The saturation field of the Hubbard model on the square-octagon lattice

Spin-½ electrons move on an infinite two-dimensional lattice with sites A, B, C and D in each cell. Each cell's bonds, with the far end's cell offset in brackets, are of two types:
  α (in squares): A–B, A–D, B–C, C–D, with t = 1
  β (between squares): A–C(1,0), B–D(0,1), with t = 1.5
Each site has three bonds.

  H = −Σ_bonds t T_ij + Σ_sites (U/2) q_i²,

with T_ij = Σ_σ (c†_iσ c_jσ + h.c.) and q_i = n_i − 1. Here U = 2. There is n = 1 electron per site. A field adds −ω times the total Sᶻ. What is the least ω = ω_c at which the state with all spins up is a ground state?

Bounds are rounded outwards (lower ones down, upper ones up), and Lanczos's values of Δ up. Percentages come from the printed bounds.

A lower bound on ω_c. The polarized state cannot hop, and is an eigenstate of H with energy 0 per site. If one flipped spin changes H by Δ, a dilute gas of them wins for ω < −Δ. Apply S⁻_A − S⁻_B + S⁻_C − S⁻_D, summed over the cells R with phase exp(ik·R) at k = (π, π). Lanczos's recursion from this state has the diagonal elements 0, 2, 2, 2, 2 and squared couplings 17, 208/17, 2889/221, 46036/4173. Two vectors give Δ = 1 − √(1 + 17) ≤ −3.2426, and further ones −4.1223, −4.5013 and −4.6636.
A larger basis has every configuration, up to translation, that H reaches in a few steps from a flip within one site. With 112 of them, the lowest Δ is about −3.617 at k = (0, 0), −4.085 at (0, π/2), −4.254 at (0, π), −4.162 at (π/3, π/3), −4.552 at (2π/3, 2π/3), −4.538 at (π, π/2) and −4.690 at (π, π). At k = (π, π) the proved bounds are:
steps | configurations | ω_c is at least
1 | 16 | 3.2426
2 | 36 | 4.1642
3 | 68 | 4.5015
4 | 112 | 4.6895
6 | 228 | 4.8657
9 | 484 | 4.9514
12 | 836 | 4.9816
The flip can also fall apart. A hole at k = (π, π) changes H by at most −2.5000, and a distant down electron at k = (0, 0) by at most −2.5000, so ω_c ≥ 5, which is better.

An upper bound. Spread the terms of one cell of H − ωSᶻ over equivalent places in a cluster operator h, or in several (I, II, …). The whole is then a positive sum of symmetric copies of these, so if all spins up is lowest in each, it is an exact ground state. The table has the least ω for which this was proved, with each type of term's total shared equally and with the shares optimized. In equal sharing, each of several clusters counts once for every symmetric copy that it has per cell. All sites are equivalent. Sites are named by position, so B10 is site B of cell (1,0).
row | sites | bonds | equal weights | optimized | excess over 5 | seconds
(a) | A00 C10; A00 B00 | 1β; 1α | 8.056 | 6.072 | 21% | <0.1
(b) | A00 B00 D01 | 1α 1β | 6.361 | 5.757 | 15% | <0.1
(c) | A00 B00 D01 C10 | 1α 2β | 7.897 | 5.602 | 12% | <0.1
(d) | A00 B00 C00 D01 | 2α 1β | 7.028 | 5.591 | 12% | <0.1
(e) | A00 B00 C00 D00 D01 | 4α 1β | 7.307 | 5.496 | 9.9% | 0.2
(f) | A00 B00 C00 D00 D01 C10 | 4α 2β | 6.127 | 5.426 | 8.5% | 0.5
(g) | A01 B10 A11 B11 C11 D11 D12 | 4α 3β | 6.655 | 5.375 | 7.5% | 2

Row (a), with sites numbered from 1 as listed, has bonds β 12 in I and α 12 in II. At ω = 6.08, take
  h on I = −3 T_12 + 1.714(q_1² + q_2²)/2 − 10.419(Sᶻ_1 + Sᶻ_2)/2.
  h on II = −4 T_12 + 2.286(q_1² + q_2²)/2 − 13.901(Sᶻ_1 + Sᶻ_2)/2.
All spins up has −5.2095 and −6.9505. With Sᶻ lower by ½, 1, 3/2, … the lowest levels exceed that by about 0.46, 0.006, 5.67, 10.42 on I; 0.62, 0.01, 7.57, 13.90 on II. So ω_c ≤ 6.08. The table's 6.072 has a separate certificate, not shown, with less rounded coefficients.

Row (b) has bonds α 12, β 23. At ω = 5.76, take
  h = −4 T_12 − 3 T_23 + 0.927 q_1² + 2.756 q_2² + 0.317 q_3² − 6.584 Sᶻ_1 − 11.517 Sᶻ_2 − 4.939 Sᶻ_3.
All spins up has −11.52. The levels exceed that by about 0.44, 0.005, 2.99, 5.42, 15.38, 23.04. So ω_c ≤ 5.76. The table's 5.757 has a separate certificate.

Row (e) has bonds α 12 14 23 34, β 25. At ω = 5.5, take
  h = −3.679(T_12 + T_23)/2 − 0.321(T_14 + T_34)/2 − 3 T_25 + 1.117(q_1² + q_3²)/2 + 2.37 q_2² − 0.175 q_4² + 0.688 q_5² − 6.112(Sᶻ_1 + Sᶻ_3)/2 − 10.488 Sᶻ_2 − 0.51 Sᶻ_4 − 4.89 Sᶻ_5.
All spins up has −11. The levels exceed that by about 0.002, 0.004, 0.18, 0.63, 2.43, 3.65, 5.80, 7.32, 15.80, 22.00. So ω_c ≤ 5.5. The table's 5.496 has a separate certificate.

Row (f) has bonds α 12 14 23 34, β 16 25. At ω = 5.43, take
  h = −2.314 T_12 − 1.647(T_14 + T_23)/2 − 0.039 T_34 − 3(T_16 + T_25)/2 + 3.093(q_1² + q_2²)/2 + 0.307(q_3² + q_4²)/2 + 0.6(q_5² + q_6²)/2 − 14.345(Sᶻ_1 + Sᶻ_2)/2 − 2.597(Sᶻ_3 + Sᶻ_4)/2 − 4.778(Sᶻ_5 + Sᶻ_6)/2.
All spins up has −10.86. The levels exceed that by about 0.12, 0.003, 0.60, 1.05, 1.89, 2.58, 3.57, 4.32, 7.60, 10.21, 16.67, 21.72. So ω_c ≤ 5.43. The table's 5.426 has a separate certificate.

Row (g) is best, and equal weights reach only 6.127. Result: 5 ≤ ω_c ≤ 5.375. So no larger complex can lie more than 0.375 per flip below the best of the trial states. The upper bound comes from row (g), by a separate certificate that is not shown.